A band-filling lower bound for the Kondo lattice model on the zigzag ladder at n = 1

Spin-½ electrons move on an infinite one-dimensional lattice. Each site i also has a localized spin ½, labelled i′. The bonds are of two types:
  α (first neighbours): j–(j+1), with t = 1
  β (second neighbours): j–(j+2), with t = −0.5
Each site has four bonds.

  H = −Σ_bonds t T_ij + Σ_sites J_K S_i·S_i′,

with T_ij = Σ_σ (c†_iσ c_jσ + h.c.), n_i = n_i↑ + n_i↓ and S_i the spin at i. Here J_K = 1. There is n = 1 electron per site, and e is the ground-state energy per site. How well does Pauli's principle for composite fermions bound e?

Bounds are rounded outwards (lower ones down, upper ones up). Gaps and percentages come from the printed numbers.

All sites are equivalent, so a ground state averaged over lattice symmetries and spin rotations has ⟨n_iσ⟩ = 1/2. Let F_i = (S_i′·σ)c_i, with σ the Pauli matrices, and y = S_i·S_i′. Summed over spin, c†F = 2y and F†F = (3/4)n_i − 2y. The mean anticommutators are 1 for c and 3/4 − 2⟨y⟩ for F, with no cross term, and ⟨y⟩ ≥ −3/4 makes the latter at most 9/4. For any μ and λ, H − (μ − 3λ/4)N is a quadratic form in (c, F), and each level ε of the hopping matrix gives it the block [[ε − μ, 0.25 + λ/2], [0.25 + λ/2, λ]]. Since 0 ≤ A†A ≤ {A, A†} for any sum A of these operators, the matching block of occupations lies between 0 and diag(1, 9/4). Its least energy f is the sum of the negative eigenvalues of that diagonal matrix times the form's block. They solve E² − τE + D = 0, with τ the product's trace and D its determinant. With both spins,
  e ≥ μ − 0.75λ + 2 avg f(ε),
where avg is the mean over the levels.

The band is ε = −2 cos k + cos 2k. Let w sum the products of t over the walks of j steps from the origin to each site. By j:
    1: 1 on (−1), (1); −0.5 on (−2), (2). Σw² = 2.5.
    2: 2.5 on (0); −1 on (−3), (−1), (1), (3); 1 on (−2), (2); 0.25 on (−4), (4). Σw² = 12.375.
    3: 4.5 on (−1), (1); −3.375 on (−2), (2); −3 on (0); 1.75 on (−3), (3); −1.5 on (−4), (4); 0.75 on (−5), (5); −0.125 on (−6), (6). Σw² = 84.0625.
    4: 12.375 on (0); −9.5 on (−1), (1); 8.5 on (−2), (2); −7.5 on (−3), (3); 4.25 on (−4), (4); −2.5 on (−5), (5); 1.5 on (−6), (6); −0.5 on (−7), (7); 0.0625 on (−8), (8). Σw² = 82467/128.
The moment M_j = avg ε^j is (−1)^j w at the start, and M_2j = Σw². These and longer walks give M_1 = 0, M_2 = 2.5, M_3 = 3, M_4 = 12.375, M_5 = 27.5, M_6 = 84.0625, M_7 = 223.125 and M_8 = 82467/128.

A site's |t| add up to 3, so x = ε/3 lies in [−1, 1], and any polynomial p(x) ≤ f there gives a bound. It suffices that p ≤ 0, p ≤ τ and p² − τp + D ≥ 0, which exact root isolation confirms. The mean of x^j is M_j/3^j, shown rounded where it is long.
  μ = −0.1, λ = 0: τ = ε + 0.1, D = −0.140625, p = −1.284x² + 1.414x − 0.47, and −0.1 + 2(−0.47 − 1.284 × 5/18) gives e ≥ −1.7534.
  μ = −0.6, λ = 0: τ = ε + 0.6, D = −0.140625, p = −0.417x⁴ + 1.206x³ − 1.309x² + 0.689x − 0.208, and −0.6 + 2(−0.208 − 1.309 × 5/18 + 1.206 × 1/9 − 0.417 × 11/72) gives e ≥ −1.6027.
  μ = −0.6, λ = 0: τ = ε + 0.6, D = −0.140625, p = 0.466x⁶ − 0.958x⁵ − 0.049x⁴ + 1.503x³ − 1.471x² + 0.664x − 0.195, and −0.6 + 2(−0.195 − 1.471 × 5/18 + 1.503 × 1/9 − 0.049 × 11/72 − 0.958 × 55/486 + 0.466 × 0.11531) gives e ≥ −1.5976.
For the last, with each entry rounded from its exact value:
ε | τ | D | roots | f | p
−3 | −2.400 | −0.141 | −2.457, 0.057 | −2.457 | −2.458
−2.25 | −1.650 | −0.141 | −1.731, 0.081 | −1.731 | −1.860
−1.5 | −0.900 | −0.141 | −1.036, 0.136 | −1.036 | −1.048
−0.75 | −0.150 | −0.141 | −0.457, 0.307 | −0.457 | −0.476
0 | 0.600 | −0.141 | −0.180, 0.780 | −0.180 | −0.195
0.75 | 1.350 | −0.141 | −0.097, 1.447 | −0.097 | −0.098
1.5 | 2.100 | −0.141 | −0.065, 2.165 | −0.065 | −0.069
2.25 | 2.850 | −0.141 | −0.049, 2.899 | −0.049 | −0.050
3 | 3.600 | −0.141 | −0.039, 3.639 | −0.039 | −0.040

Upper bounds come from trial states. Uncorrelated sites, filled at random so as to minimize just the on-site terms, have energy −0.75. A Fermi sea among frozen local spins (hardly any net spin) gives e ≤ −1.3126. Matrix-product states of bond dimension 16, 40 and 100 give e ≤ −1.4229, −1.4355 and −1.4381. A gap is the distance from a lower bound to −1.4381, relative to the energy −0.75 + 1.4381 = 0.6881 gained over the uncorrelated sites.

Higher degrees use longer walks:
highest degree allowed | μ | λ | lower bound | gap | seconds
2 | −0.1 | 0 | −1.7534 | 46% | 0.3
4 | −0.6 | 0 | −1.6027 | 24% | 0.3
6 | −0.6 | 0 | −1.5976 | 23% | 0.4
8 | −0.55 | 0.03 | −1.5747 | 20% | 0.4
12 | −0.55 | 0.02 | −1.5728 | 20% | 0.6
16 | −0.55 | 0.02 | −1.5724 | 20% | 0.8
24 | −0.55 | 0.02 | −1.5724 | 20% | 4

Bounding the two parts of H separately gives −1.2794 for the free band (at degree 24) and −0.75 for the on-site term, or −2.0294 together, a gap of 86%. The table's last row closes 77% of that. With λ = 0, which leaves out the identity for F†F, degree 24 gives −1.5839 in place of −1.5724.

Anderson's bound instead spreads one cell of H − μN over equivalent terms of an operator h on the sites 0 1 2 3, numbered from 1, and takes its lowest level over all particle numbers. The best weights, at μ = −0.41, round to
  h = −0.55(T_12 + T_34)/2 − 0.45 T_23 + 0.5(T_13 + T_24)/2 + 0.01(S_1·S_1′ + S_4·S_4′)/2 + 0.99(S_2·S_2′ + S_3·S_3′)/2 + 0.41(n_2 + n_3)/2.
With 0, 1, 2, … electrons the lowest levels are about 0.00, −0.56, −0.99, −1.161, −1.169, −1.168, −1.161, −0.35, 0.82. The proved minimum gives e ≥ −1.1692 − 0.41 = −1.5792. A separate certificate, not shown, has less rounded coefficients, and its own minimum over all particle numbers gives −1.5784.
Below, J_K varies, and new upper bounds are from mean-field states or uncorrelated sites.
J_K | separate parts | degree 24 | cluster | upper bound
0.25 | −1.4669 | −1.3123 | −1.4322 | −1.2765
0.5 | −1.6544 | −1.3815 | −1.4643 | −1.2848
1 | −2.0294 | −1.5724 | −1.5784 | −1.4381
2 | −2.7794 | −2.0749 | −2.0036 | −1.5000
4 | −4.2794 | −3.3244 | −3.2559 | −3.0000
The cluster beats the degree-24 bound at J_K = 2 and 4.

Result: −1.5724 ≤ e ≤ −1.4381, a gap of 20%. The lower bound comes from band filling at degree 16, by a separate certificate that is not shown. The best mean-field energy found, −1.3126, is too high by 0.1255 to 0.2598.